Sum-rule bounds on the π polarizability of bromobenzene

Bromobenzene, C₆H₅Br, is the planar ring C(Br)–CH–CH–CH–CH–CH, numbered 1 to 6 in that order, with Br7 on C1. The ring atoms lie on a circle in the yz plane, with z pointing from its centre to C1 and numbers increasing from +z towards +y, and outside bonds are radial. Its bonds, and their symmetric copies, are C1–C2 = 1.40, C2–C3 = 1.40, C3–C4 = 1.40, C1–Br7 = 1.91 and C–H = 1.09 Å. Ĥ is the Coulomb Hamiltonian of 8 π electrons (68 more are frozen) in 7 orbitals: π₁² π₂² π₃² π₄² of Hartree–Fock (RHF) in cc-pVDZ, and the 3 virtual π combinations closest to the STO-3G space. Its rounded integrals define a finite-basis problem, not the continuum one. Energies are in Eh, with totals counted from E(RHF) = −2802.522 Eh. The Fock levels are π₁ −0.528 (24% on C1), π₂ −0.436 (67% on Br7), π₃ −0.350, π₄ −0.333 (26% on C4), π₅ 0.217, π₆ 0.224 and π₇ 0.445. Percentages are uncertified weights of orbitals on atoms and, below, of vectors in excitations i → a of the RHF determinant (only the largest are listed).

ψ is the lowest of 260 ¹A₁ states (in C₂v). An excited state n, at ω above it, has strength s = |⟨n|Z|ψ⟩|², where Z sums the electrons' coordinates. Bound α_zz = 2Σs/ω, and likewise α_yy, in atomic units, from the sums m_k = Σsωᵏ, which are expectation values in ψ, and a sharp floor under ω. Bounds are rounded outwards. Widths are taken from the printed bounds; other table entries, intermediate steps and diagnostics use unrounded values.

Z takes ψ into 259 excited ¹A₁ states, as 51% π₄ → π₅ and 40% π₃ → π₆. The lowest (21% π₁ → π₅) has ω ≥ Δ = 0.373. Both ψ and Δ come from an untimed diagonalization, and are then verified. The sums are m₀ = 5.09194, m₁ = 2.16148, m₂ = 0.939273 and m₃ = 0.427597. Putting every ω at Δ gives Unsöld's α_zz ≤ 2m₀/Δ = 10.184/0.373 ≈ 27.4. The mean is a₁ = m₁/m₀ = 0.42449, so by convexity α_zz ≥ 10.184/0.42449 ≈ 23.99. With the variance b₁² = m₂/m₀ − a₁² ≈ 0.00427, the worst case is a 2×2 matrix with elements a₁, b₁ and a* that has one level at Δ. That needs a* = 0.373 + 0.00427/(0.42449 − 0.373) ≈ 0.456, so α_zz ≤ 10.184/(0.42449 − 0.00427/0.4560) ≈ 24.54. From m₃ the true element is a₂ ≈ 0.9036, and 10.184/(0.42449 − 0.00427/0.9036) ≈ 24.261 is a lower bound again. In general the sums through m_2k fix k Lanczos steps, and α_zz = 2m₀/(a₁ − b₁²/(a₂ − b₂²/…)). As the derivatives of 1/ω alternate in sign, this is too low when cut off after a_k (Gauss), and too high when closed by the a* that puts a pole at Δ (Radau):
k | a_k | b_k | a* | α_zz ≥ | ≤ | width/middle
1 | 0.4245 | 0.06535 | 0.4560 | 23.99 | 24.54 | 2.3%
2 | 0.9036 | 0.2191 | 0.4802 | 24.261 | 24.296 | 0.14%
3 | 1.058 | 0.4551 | 0.7317 | 24.2755 | 24.2812 | 0.023%

The 3 steps take 0.6 ms. At k = 2, Gauss puts the rounded strengths 5.002 at 0.416 and 0.090 at 0.912, and Radau 1.209 at 0.373, 3.829 at 0.432 and 0.055 at 1.003. The uncertified spectrum's main lines are 0.100 at 0.373 (21% π₁ → π₅), 0.325 at 0.377 (58% π₄ → π₅) and 4.43 at 0.418 (62% π₃ → π₆). Radau's pole at Δ gives 27% of its bound, but the real level only 2.2% of α_zz. The upper side has 45% of the unrounded slack. The oscillator strengths sum to 2m₁ = 4.32, against 8 active electrons.

Y takes ψ into 230 excited ¹B₂ states, as 46% π₃ → π₅, 37% π₄ → π₆ and 7.9% π₂ → π₆. The lowest (40% π₃ → π₅) has ω ≥ Δ = 0.239. Here m₀ = 4.414, so α_yy ≤ 8.828/0.239 ≈ 37.0, and then:
k | a_k | b_k | a* | α_yy ≥ | ≤ | width/middle
1 | 0.4377 | 0.06651 | 0.2613 | 20.17 | 20.99 | 4.0%
2 | 0.9008 | 0.2175 | 0.3130 | 20.399 | 20.446 | 0.23%
3 | 1.001 | 0.4325 | 0.5111 | 20.4120 | 20.4201 | 0.040%

By each table's last row, the difference α_zz − α_yy lies in [3.8554, 3.8692], and its sign is settled at k = 1. At a frequency ν < 0.373, 2/ω becomes 1/(ω − ν) + 1/(ω + ν). At k = 3, the ν² coefficient of α_zz lies in [140.04, 140.49], and α_zz(ν) in:
ν | k = 1 | k = 2 | k = 3
0.11 | [25.71, 26.52] | [26.075, 26.139] | [26.098, 26.111]
0.22 | [32.8, 35.3] | [33.63, 33.94] | [33.709, 33.793]
0.34 | [66.9, 113.6] | [72.8, 84.9] | [73.7, 78.8]